Critical couplings of the finite-range well r⁶(1 − r), from Birman–Schwinger traces

In the continuum in three dimensions, H = −∇² − g v(r) (ħ = 1, mass ½), with v(r) = r⁶(1 − r) for r < 1 and v = 0 beyond. Bound states with ℓ = 0 appear at couplings g₁ < g₂ < …. Bound the first two from the sums Tₙ = Σⱼ gⱼ⁻ⁿ, then repeat for ℓ = 1 and for ℓ = 2.

Bounds are rounded outwards (lower ones down, upper ones up). Percentages come from the printed numbers.

At zero energy the radial function is f, with f″ + 2f′/r = −g v f and f(0) = 1. It joins 1/r at r = 1 when the Jost function D(g) = f(1) + f′(1) vanishes. In f = Σ(−g)ⁿfₙ, with f₀ = 1, the step from v fₙ to fₙ₊₁ turns r^p into r^(p+2)/((p + 2)(p + 3)). With D = Σ(−g)ⁿdₙ, so that dₙ₊₁ = ∫₀¹ r v fₙ dr:

v f₀ = r⁶ − r⁷
f₁ = r⁸/72 − r⁹/90
d₁ = 1/8 − 1/9 = 1/72 ≈ 0.01388889
v f₁ = r¹⁴/72 − r¹⁵/40 + r¹⁶/90
f₂ = r¹⁶/19584 − r¹⁷/12240 + r¹⁸/30780
d₂ = 1/1152 − 1/680 + 1/1620 = 13/881280 ≈ 0.00001475127
d₃ ≈ 5.692282×10⁻⁹, d₄ ≈ 1.134092×10⁻¹²

Decimals are shown rounded, and later steps use unrounded values. D is the determinant Π(1 − g/gⱼ) of a positive kernel, so T₁ = d₁, T₂ = d₁T₁ − 2d₂, and so on by Newton's identities:

T₂ = 1/5184 − 13/440640 = 1/6120 ≈ 0.00016339869
T₃ = 1/440640 − 13/63452160 + 6691/391817088000 = 59/28343250 ≈ 2.0816244×10⁻⁶
T₄ ≈ 2.89114496×10⁻⁸ − 2.4103384×10⁻⁹ + 7.90595×10⁻¹¹ − 4.5364×10⁻¹² ≈ 2.6575634×10⁻⁸

Positivity means Tₙ^(−1/n) < g₁ < Tₙ₋₁/Tₙ. By Bonferroni's inequalities, the first zero of D cut off at order n is a lower bound for odd n and an upper one for even n. A validated node count gives 78.3212369 < g₁ < 78.3212370, and brackets give each printed bound's relative error, from the middle of that interval.

n | Tₙ^(−1/n) | Tₙ₋₁/Tₙ | zero at order n
1 | 72.0 (8.1%) | none | 72.0 (8.1%)
2 | 78.230 (0.12%) | 85.0 (8.5%) | 78.56 (0.30%)
3 | 78.3187 (0.0032%) | 78.50 (0.23%) | 78.3176 (0.0046%)
4 | 78.321156 (0.00010%) | 78.3284 (0.0091%) | 78.321272 (0.000045%)

Four traces also define a 2×2 Ritz problem, (T₁ − gT₂)(T₃ − gT₄) = (T₂ − gT₃)², or g² − 3127.342g + 238810.9 = 0. Its roots G₁ ≈ 78.3239 and G₂ ≈ 3049.02 give g₁ ≤ 78.3239, 2.7 times closer than T₃/T₄, and g₂ ≤ 3050. Taking G₂⁻⁴ ≈ 1.157×10⁻¹⁴ out of T₄ raises that trace's bound from 78.321156 to g₁ ≥ 78.321164, which removes 9.9% of its error. Taking G₁⁻² ≈ 0.000163009 out of T₂ gives g₂ ≥ 1601, which is 8.1% below the node count's g₂ ≈ 1743.0.

For ℓ = 1, the divisor is (p + 2)(p + 5) and D = f(1) + f′(1)/3:
v f₀ = r⁶ − r⁷
f₁ = r⁸/88 − r⁹/108
d₁ = 1/24 − 1/27 = 1/216 ≈ 0.004629630
v f₁ = r¹⁴/88 − 49r¹⁵/2376 + r¹⁶/108
f₂ = r¹⁶/26752 − 49r¹⁷/807840 + r¹⁸/40824
d₂ = 1/4224 − 49/121176 + 1/5832 = 67/17449344 ≈ 3.839686×10⁻⁶
d₃ ≈ 1.292698×10⁻⁹, d₄ ≈ 2.346168×10⁻¹³
T₂ = 1/46656 − 67/8724672 = 5/363528 ≈ 0.00001375410
T₃ = 5/78522048 − 67/3769058304 + 3159047/814587725952000 = 4141/83189106000 ≈ 4.977815×10⁻⁸
T₄ ≈ 2.304544×10⁻¹⁰ − 5.281142×10⁻¹¹ + 5.984711×10⁻¹² − 9.384672×10⁻¹³ ≈ 1.826892×10⁻¹⁰
Then g² − 4622.026g + 1184097 = 0, so 272.002 ≤ g₁ ≤ 272.22 and, from T₂, 1963 ≤ g₂ ≤ 4350.

For ℓ = 2, the divisor is (p + 2)(p + 7) and D = f(1) + f′(1)/5:
v f₀ = r⁶ − r⁷
f₁ = r⁸/104 − r⁹/126
d₁ = 1/40 − 1/45 = 1/360 ≈ 0.002777778
v f₁ = r¹⁴/104 − 115r¹⁵/6552 + r¹⁶/126
f₂ = r¹⁶/34944 − 115r¹⁷/2450448 + r¹⁸/52164
d₂ = 1/8320 − 23/111384 + 1/11340 = 151/80196480 ≈ 1.882876×10⁻⁶
d₃ ≈ 5.606389×10⁻¹⁰, d₄ ≈ 9.323999×10⁻¹⁴
T₂ = 1/129600 − 151/40098240 = 11/2784600 ≈ 3.950298×10⁻⁶
T₃ = 11/1002456000 − 151/28870732800 + 114077/67825600128000 = 1/134684550 ≈ 7.424757×10⁻⁹
T₄ ≈ 2.062432×10⁻¹¹ − 7.437920×10⁻¹² + 1.557330×10⁻¹² − 3.729600×10⁻¹³ ≈ 1.437077×10⁻¹¹
Then g² − 6449.397g + 3057240 = 0, so 513.61 ≤ g₁ ≤ 515.2 and, from T₂, 2339 ≤ g₂ ≤ 5935.

In these two cases node counts give g₁ ≈ 272.017 and 513.76, and g₂ ≈ 2235.6 and 2772.8, so g₂/g₁ goes from 22.3 to 8.22 and 5.40. Bargmann's 1/T₁ now falls short of g₁ by 21% and 30%, and T₂^(−1/2) by 0.87% and 2.1%. Since 515.2 < 1601, the first ℓ = 2 level binds before the second ℓ = 0 level.